Weighted cluster bounds for the infinite-U Hubbard model on the anisotropic triangular lattice at n = 1/2

Spin-½ electrons move on an infinite two-dimensional lattice, and the operators c are projected so that no site is doubly occupied. The bond vectors, in the lattice basis, are of two types:
  α (sides): (1,0), (0,1), with t = 1
  β (one diagonal): (1,1), with t = 0.7
Each site has six bonds.

  H = −Σ_bonds t T_ij,

with T_ij = Σ_σ (c†_iσ c_jσ + h.c.) and n_i = n_i↑ + n_i↓. There are n = 1/2 electrons per site, and e is the ground-state energy per site. How well do clusters of 2 to 10 sites bound e from below?

Bounds are rounded outwards (lower ones down, upper ones up). Unless stated otherwise, gaps and percentages come from the printed numbers.

Single bonds. First write H as a sum of two-site operators h.
  α, 2 per cell: h = −T_12. With N = 0 to 2 electrons the lowest levels are 0, −1 and 0.
  β, 1 per cell: h = −0.7 T_12. The levels are 0, −0.7 and 0.
The minima add, so e ≥ 2 × (−1) − 0.7 = −2.7000.

Upper bounds come from trial states. Uncorrelated sites, filled at random, have energy 0. A Fermi sea with one fixed spin direction on each site (a net spin of 0.25 per site) gives e ≤ −0.9016. Separate strips holding 5/6 of the bonds, in matrix-product states of bond dimension 120, give e ≤ −1.0126. A gap is the distance from a lower bound to −1.0126, relative to the energy 1.0126 gained over the uncorrelated sites.

Anderson's clusters. Averaging a ground state over the lattice's symmetries keeps its energy and gives equivalent terms equal means. So if a cluster operator h has the same total coefficient, for each type of term, as one cell of H − μ Σ n_i, then e − 0.5μ = ⟨h⟩, which is at least the lowest level λ of h over all sectors of particle number and Sᶻ. Each bound has its own best μ, and a cluster's means refer to a mixture of the lowest states of h with the right density. The table gives the lower bound on e when each total is shared equally, and when the shares are optimized. Sites are named by position, so 10 is the site at (1,0).
row | sites | shape | bonds | largest sector | equal weights | optimized | gap | seconds
(a) | 00 01 11 | triangle | 2α 1β | 6 | −1.8069 | −1.8069 | 78% | <0.1
(b) | 00 01 10 11 | two triangles | 4α 1β | 12 | −1.8069 | −1.8069 | 78% | <0.1
(c) | 00 01 02 11 12 | three triangles | 5α 2β | 30 | −1.5873 | −1.5658 | 55% | <0.1
(d) | 00 01 02 10 11 12 | four triangles | 7α 2β | 90 | −1.5662 | −1.5251 | 51% | 0.1
(e) | 00 01 10 11 12 21 | four triangles | 6α 3β | 90 | −1.5078 | −1.4364 | 42% | 0.1
(f) | 00 01 10 11 12 21 22 | six triangles | 8α 4β | 210 | −1.4090 | −1.3241 | 31% | 0.2
(g) | 00 01 02 10 11 12 21 22 | seven triangles | 10α 4β | 560 | −1.4086 | −1.3207 | 30% | 0.5
(h) | 00 01 02 10 11 12 20 21 22 | eight triangles | 12α 4β | 1680 | −1.3781 | −1.3098 | 29% | 0.8
(i) | 00 01 02 10 11 12 21 22 23 | eight triangles | 11α 5β | 1680 | −1.3785 | −1.3129 | 30% | 2
(j) | 00 01 02 10 11 12 13 21 22 23 | ten triangles | 13α 6β | 4200 | −1.3854 | −1.2977 | 28% | 7
With equal weights (j) loses to some smaller cluster. Optimized, (f) with 7 sites beats every equal-weight row.

Number the sites as listed, from 1. Row (c) has bonds α 12 23 24 35 45, β 14 25. Its optimized weights, at μ = 0.9, round to
  h = −0.59 T_12 − 0.59 T_23 − 0.5 T_24 − 0.16 T_35 − 0.16 T_45 − 0.17 T_14 − 0.53 T_25 − 0.13 n_1 − 0.2 n_2 − 0.12 n_3 − 0.22 n_4 − 0.23 n_5.
With 0, 1, 2, … electrons the lowest levels are about 0.00, −1.42, −2.017, −2.015, −1.90, −0.90. The proved minimum gives e ≥ −2.0170 + 0.9 × 0.5 = −1.5670. A separate certificate, not shown, has less rounded coefficients, and its own minimum over all particle numbers gives −1.5658.

Row (d) has bonds α 12 14 23 25 36 45 56, β 15 26. Its optimized weights, at μ = 0.39, round to
  h = −0.66(T_12 + T_56)/2 − 0.17(T_14 + T_36)/2 − 0.66(T_23 + T_45)/2 − 0.51 T_25 − 0.7(T_15 + T_26)/2 − 0.25(n_1 + n_6)/2 − 0.21(n_2 + n_5)/2 + 0.07(n_3 + n_4)/2.
The levels are about 0.00, −1.18, −1.707, −1.720, −1.64, −1.27, −0.39. The proved minimum gives e ≥ −1.7201 + 0.39 × 0.5 = −1.5251.

Row (e) has bonds α 12 13 24 34 45 46, β 14 25 36. Its optimized weights, at μ = 0.69, round to
  h = −0.12(T_12 + T_13)/2 − 0.91(T_24 + T_34)/2 − 0.97(T_45 + T_46)/2 − 0.67 T_14 − 0.03(T_25 + T_36)/2 − 0.21 n_1 − 0.2(n_2 + n_3)/2 − 0.14 n_4 − 0.14(n_5 + n_6)/2.
The levels are about 0.00, −1.32, −1.775, −1.782, −1.775, −1.73, −0.69. The proved minimum gives e ≥ −1.7817 + 0.69 × 0.5 = −1.4367. A separate certificate with less rounded coefficients gives −1.4364.

Row (h) has bonds α 12 14 23 25 36 45 47 56 58 69 78 89, β 15 26 48 59. In its certificate, at μ = 0.38, h is the sum over rows of the coefficient times the average of the operators.
operators | equal share | mean at equal shares (uncertified) | optimized coefficient, rounded
T_ij on α bonds, total −2:
  T_12, T_14, T_69, T_89 | 1/3 | 0.48 | −0.21
  T_23, T_36, T_47, T_78 | 1/3 | 0.61 | −0.19
  T_25, T_45, T_56, T_58 | 1/3 | 0.43 | −1.6
T_ij on β bonds, total −0.7:
  T_15, T_59 | 1/2 | 0.49 | −0.64
  T_26, T_48 | 1/2 | 0.54 | −0.06
n_i, total −0.38:
  n_1, n_9 | 2/9 | 0.48 | −0.1
  n_2, n_4, n_6, n_8 | 4/9 | 0.50 | −0.22
  n_3, n_7 | 2/9 | 0.55 | 0.02
  n_5 | 1/9 | 0.45 | −0.08
The levels are about 0.00, −1.03, −1.43, −1.482, −1.501, −1.499, −1.45, −1.37, −1.25, −0.38. The proved minimum gives e ≥ −1.5007 + 0.38 × 0.5 = −1.3107. A separate certificate with less rounded coefficients gives −1.3098. Equal weights let ⟨T_23⟩ exceed ⟨T_25⟩ by 0.18, and the optimum brings both to about 0.50.

Reweighting (h) gains 0.0683, or 19% of its gap at equal weights. By the unrounded bounds of separate runs, reweighting only T_ij gives 75% of that gain and only n_i gives 7%.

The gap 0.2972 of (h) splits among the terms of H by the difference of their uncertified means:
term | coefficient per site | mean in the bound | in the best trial state | part of the gap
T_ij on α bonds | −2 | 0.497 | 0.400 | 0.194
T_ij on β bonds | −0.7 | 0.450 | 0.303 | 0.103

Result: −1.2977 ≤ e ≤ −1.0126, a gap of 28%. The lower bound comes from row (j), by a separate certificate that is not shown. The best mean-field energy found, −0.9016, is too high by 0.1110 to 0.3961.